TM gap above band 4 of a rectangular photonic crystal of round rods, with plane group pg

Light in the plane of an infinite crystal obeys −∇²E = (2πν)² εE, for the field perpendicular to the plane, where ν is 1 over the vacuum wavelength. The cell is spanned by perpendicular vectors of lengths 1 and 1.25. With centres in fractional coordinates, ε = 12 in discs of radius 0.09 centred at (1/2, 0.2) and (1/2, 0.7); ε = 12 in discs of radius 0.14 centred at (0.05, 0.05) and (0.95, 0.55); and ε = 1 elsewhere. Bound max ν₄(k) and min ν₅(k) over the Brillouin zone.

Bounds, including that on |k|, are rounded outwards (lower ones down, upper ones up). So are the percentages that bound gap/midgap, which come from the printed bounds on ν.

Wave vectors are listed in the reciprocal basis, so exp(2πi G·r) is periodic for integers G = (h, j), and |G|² = h² + 0.64j². The discs fill f = 2×π×0.09²/1.25 ≈ 0.04072 and 2×π×0.14²/1.25 ≈ 0.09852 of the cell. So ε has mean 2.532 and Fourier coefficients 11 × Σ f F S, where F = 2J₁(x)/x at x = 2π|G| × radius, and S is the mean of exp(−2πi G·r) over the centres. These are the first few, with each entry calculated from unrounded values:

G | G² | x | F | S | coefficient
(0, 1) | 0.64 | 0.45, 0.70 | 0.975, 0.939 | 0, 0 | 0
(1, 0) | 1 | 0.57, 0.88 | 0.961, 0.906 | −1, 0.951 | 0.504
(1, 1) | 1.64 | 0.72, 1.13 | 0.936, 0.850 | 0, −0.095 − 0.294i | −0.088 − 0.271i
(0, 2) | 2.56 | 0.90, 1.41 | 0.901, 0.772 | −0.809 − 0.588i, 0.809 − 0.588i | 0.350 − 0.729i
(1, 2) | 3.56 | 1.07, 1.66 | 0.864, 0.693 | 0.809 + 0.588i, 0.769 − 0.559i | 0.891 − 0.192i
(2, 0) | 4 | 1.13, 1.76 | 0.848, 0.660 | 1, 0.809 | 0.959
(2, 1) | 4.64 | 1.22, 1.89 | 0.826, 0.614 | 0, −0.182 − 0.559i | −0.121 − 0.372i

Write [g] for a function's matrix in the kept plane waves. Ritz's method, with [ε], gives upper bounds. By Cauchy–Schwarz, multiplication by a positive g is at least the operator that is [1/g]⁻¹ on those waves and 0 on the rest. Apply that to g = c − ε, with a constant c > 12. The omitted waves then decouple and see ε = c. So replacing [ε] by c − [1/g]⁻¹ gives lower bounds, so long as each omitted wave has |k + G|² ≥ cν².

Symmetry and time reversal leave 1/4 of the zone, a quadrilateral with corners Γ = (0, 0), Y = (0, 1/2), X = (1/2, 0) and S = (1/2, 1/2). There |k| ≤ 0.64032, so c = (least omitted |G| − 0.64032)²/0.78², rounded down, serves up to ν = 0.78. Where a coarse search puts the edges:

waves | next G² | c | ν₄ at X | ν₅ at (3/8, 0) | time
15 | 4 | 3.03 | ≤ 0.556, no lower bound | ≤ 0.761, no lower bound | 5 ms
47 | 11.56 | 12.5 | [0.410, 0.515] | [0.531, 0.702] | 14 ms
133 | 35.24 | 46.1 | [0.4994, 0.5066] | [0.6693, 0.6790] | 71 ms
353 | 89.96 | 128 | [0.5045, 0.5062] | [0.6758, 0.6778] | 0.9 s

With 353 waves, the symmetry points and corners have:

k | vacuum ν² | ν₄ | ν₅
Γ | 0, 16/25 (×2), 1 (×2) | [0.498, 0.500] | [0.686, 0.689]
Y | 4/25 (×2), 29/25 (×4) | [0.493, 0.495] | [0.725, 0.728]
X | 1/4 (×2), 0.89 (×4) | [0.504, 0.507] | [0.676, 0.679]
S | 0.41 (×4), 1.69 (×4) | [0.418, 0.421] | [0.731, 0.734]

The quadratic form is convex in k. So on a triangle, the top Ritz value in the centre's four lowest states is greatest at a corner, and bounds ν₄ from above. Five triangles give ν₄ ≤ 0.5391:

corners | its ν there
Γ, Y, (1/4, 1/4) | 0.5275, 0.5146, 0.5037
Γ, X, (1/4, 1/4) | 0.5250, 0.5297, 0.5063
(1/4, 1/4), Y, (1/4, 1/2) | 0.4995, 0.5180, 0.4733
(1/4, 1/4), (1/4, 1/2), S | 0.5088, 0.4716, 0.4330
(1/4, 1/4), X, S | 0.5035, 0.5391, 0.4439

For ν₅, take the lower-bound form, replace it by its tangent in k at the centre, and add a large penalty, of rank four, on its own four lowest states there. The least eigenvalue is then at most ν₅², and concave in k, so it's least at a corner. Five triangles give ν₅ ≥ 0.6510:

corners | its ν there
Γ, Y, (1/4, 1/4) | 0.6621, 0.7082, 0.6843
Γ, (1/4, 0), (1/4, 1/4) | 0.6763, 0.6731, 0.6797
(1/4, 0), X, (1/4, 1/4) | 0.6719, 0.6620, 0.6823
(1/4, 1/4), Y, S | 0.6867, 0.6953, 0.7075
(1/4, 1/4), X, S | 0.6835, 0.6510, 0.7136

Now bisect the worst cell repeatedly, each half keeping its parent's bound if that is better.

triangles | max ν₄ ≤ | min ν₅ ≥ | gap/midgap ≥ | time
2 + 2 | 0.5564 | 0.6339 | 13.0% | 0.7 s
5 + 5 | 0.5391 | 0.6510 | 18.8% | 2.2 s
20 + 20 | 0.5088 | 0.6743 | 27.9% | 9.4 s
80 + 80 | 0.5062 | 0.6758 | 28.6% | 34 s

So 0.5062 < ν < 0.6758 has no TM mode. Conversely ν₄ ≥ 0.5045 at X and ν₅ ≤ 0.6778 at (3/8, 0), which encloses both edges and limits the ratio to 29.4%. Before rounding, the cutoff's uncertainty in those two levels makes up nearly all of the enclosures' combined width. The Ritz states of ν₄ at X and ν₅ at X hold 84% and 69% of their electric energy where ε = 12.

TE modes fill this gap: band 2 runs from below 0.354 at Y to above 0.636 at Γ and band 3 runs from below 0.571 at S to above 0.754 at Y.

With 147 waves and other sizes:

radius | max ν₄ | min ν₅
0.075, 0.125 | [0.549, 0.564] | [0.725, 0.742]
0.085, 0.135 | [0.512, 0.525] | [0.684, 0.700]
0.095, 0.145 | [0.480, 0.491] | [0.644, 0.660]
0.105, 0.155 | [0.453, 0.465] | [0.609, 0.624]

Raising ε anywhere lowers every frequency, so 0.564 < ν < 0.609 stays free of TM modes even if each radius errs independently by up to 0.015.